Casimir bounds for Mn₉ as a 9-site fragment of the body-centred cubic lattice

Sites 1…6, 9 are Mn²⁺ (s = 5/2); sites 7, 8 are Mn³⁺ (s = 2). H = Σ J Sᵢ·Sⱼ over 14 bonds (model values, cm⁻¹):
J = 10 on 3–7, 3–8
J = 2 on 1–3, 1–4, 2–3, 2–4, 3–5, 3–6, 4–7, 4–8, 5–9, 6–9, 7–9, 8–9
Bound E₀, the lowest of its 6,998,400 energies, by splitting H into solvable pieces.

Bounds are rounded outwards (lower ones down, upper ones up). Gaps, the slack and its shares come from the printed numbers.

If H is a sum of pieces, E₀ is at least the sum of their lowest eigenvalues. S(A) sums the spins on the sites A, so S(A)² = Σ s(s+1) + 2Σ Sᵢ·Sⱼ. Two such spins of sizes a and b, coupled to c (written a ⊗ b → c), have S(A)·S(B) = [c(c+1) − a(a+1) − b(b+1)]/2. Images are under the 16 symmetries generated by (5 6), (7 8), (1 2) and (1 5)(2 6)(4 9).

Minimizing each bond, E₀ ≥ −8×2×(5/2)×(5/2 + 1) − 2×10×2×(5/2 + 1) − 4×2×2×(5/2 + 1) = −336. That would need S₃·S(1,2,5,6,7,8) = −4×8.75 − 2×7 = −49, below its minimum −37.5.

A star is a site with some of its neighbours. A linear program shares the couplings among stars:
  2 S₃·S(1,2,7,8) ≥ −2×(5/2)×(9 + 1) = −50; likewise S₃·S(5,6,7,8)
  2 S₄·S(1,2,7,8) ≥ −2×(5/2)×(9 + 1) = −50; likewise S₉·S(5,6,7,8)
  6 S₃·S(7,8) ≥ −6×(5/2)×(4 + 1) = −75
Pairs in several pieces get their full J: 6 + 2×2 = 10 on 3–7 (and pairs equivalent by symmetry). So E₀ ≥ −2×50 − 2×50 − 75 = −275. Bicliques such as S(3,4)·S(1,2,7,8) gain nothing.

Any state's mean energy bounds E₀ from above. A collinear state with 3, 4, 9 down satisfies every bond and gives −2×50 − 8×12.5 − 4×10 = −240. In a coupled state Sᵢ acts as gᵢS(A) (projection theorem), with g = 1 at first. Joining A to B adds the energy K times the product S(A)·S(B), where K = Σ J gᵢgⱼ over the bonds between them:
  Align S(1,2,5,6,7,8) to 14: g = 1/7 for s = 2 and 5/28 for s = 5/2.
  Align S(3,4,9) to 15/2: g = 1/3.
  S(1,2,5,6,7,8) with S(3,4,9), 14 ⊗ 15/2 → 13/2: product (48.75 − 210 − 63.75)/2 = −112.5, K = 8×2×(5/28)×(1/3) + 2×10×(1/7)×(1/3) + 4×2×(1/7)×(1/3) = 16/7, energy −1800/7.
So E₀ ≤ −1800/7, with S = 13/2.

method | certified E₀ | relative gap to −264.63
14 bonds | ≥ −336.00 | 27%
+ 91 stars | ≥ −275.00 | 3.9%
+ 24 bicliques | ≥ −275.00 | 3.9%
+ mixtures of S(A)², S(B)², S(A)·S(B) (0.2 s) | ≥ −275.00 | 3.9%
SDP, ⟨O†O⟩ ≥ 0 for O linear in the spins (11 moments, <0.1 s) | ≥ −342.88 | 30%
SDP, O quadratic (131 moments, 0.1 s) | ≥ −264.83 | 0.076%
collinear | ≤ −240.00 | 9.3%
coupled | ≤ −257.14 | 2.8%
matrix-product state (80 multiplets kept, S = 13/2, 1 s) | ≤ −264.63 | 0

Uncertified ⟨Sᵢ·Sⱼ⟩, averaged over images, in the matrix-product state (coupled state in brackets): −6.10 (−6.70) on 1–3, −7.06 (−6.70) on 1–4, −5.88 (−5.36) on 3–7, −5.21 (−5.36) on 4–7. The last split's slack, −264.63 + 275 = 10.37, divides among its pieces by how far their means in that state (from unrounded correlations) exceed their minima:
piece | mean | minimum | share with images
6 S₃·S(7,8) | −70.6 | −75 | 42%
2 S₃·S(1,2,7,8) | −47.94 | −50 | 40%
2 S₄·S(1,2,7,8) | −49.08 | −50 | 18%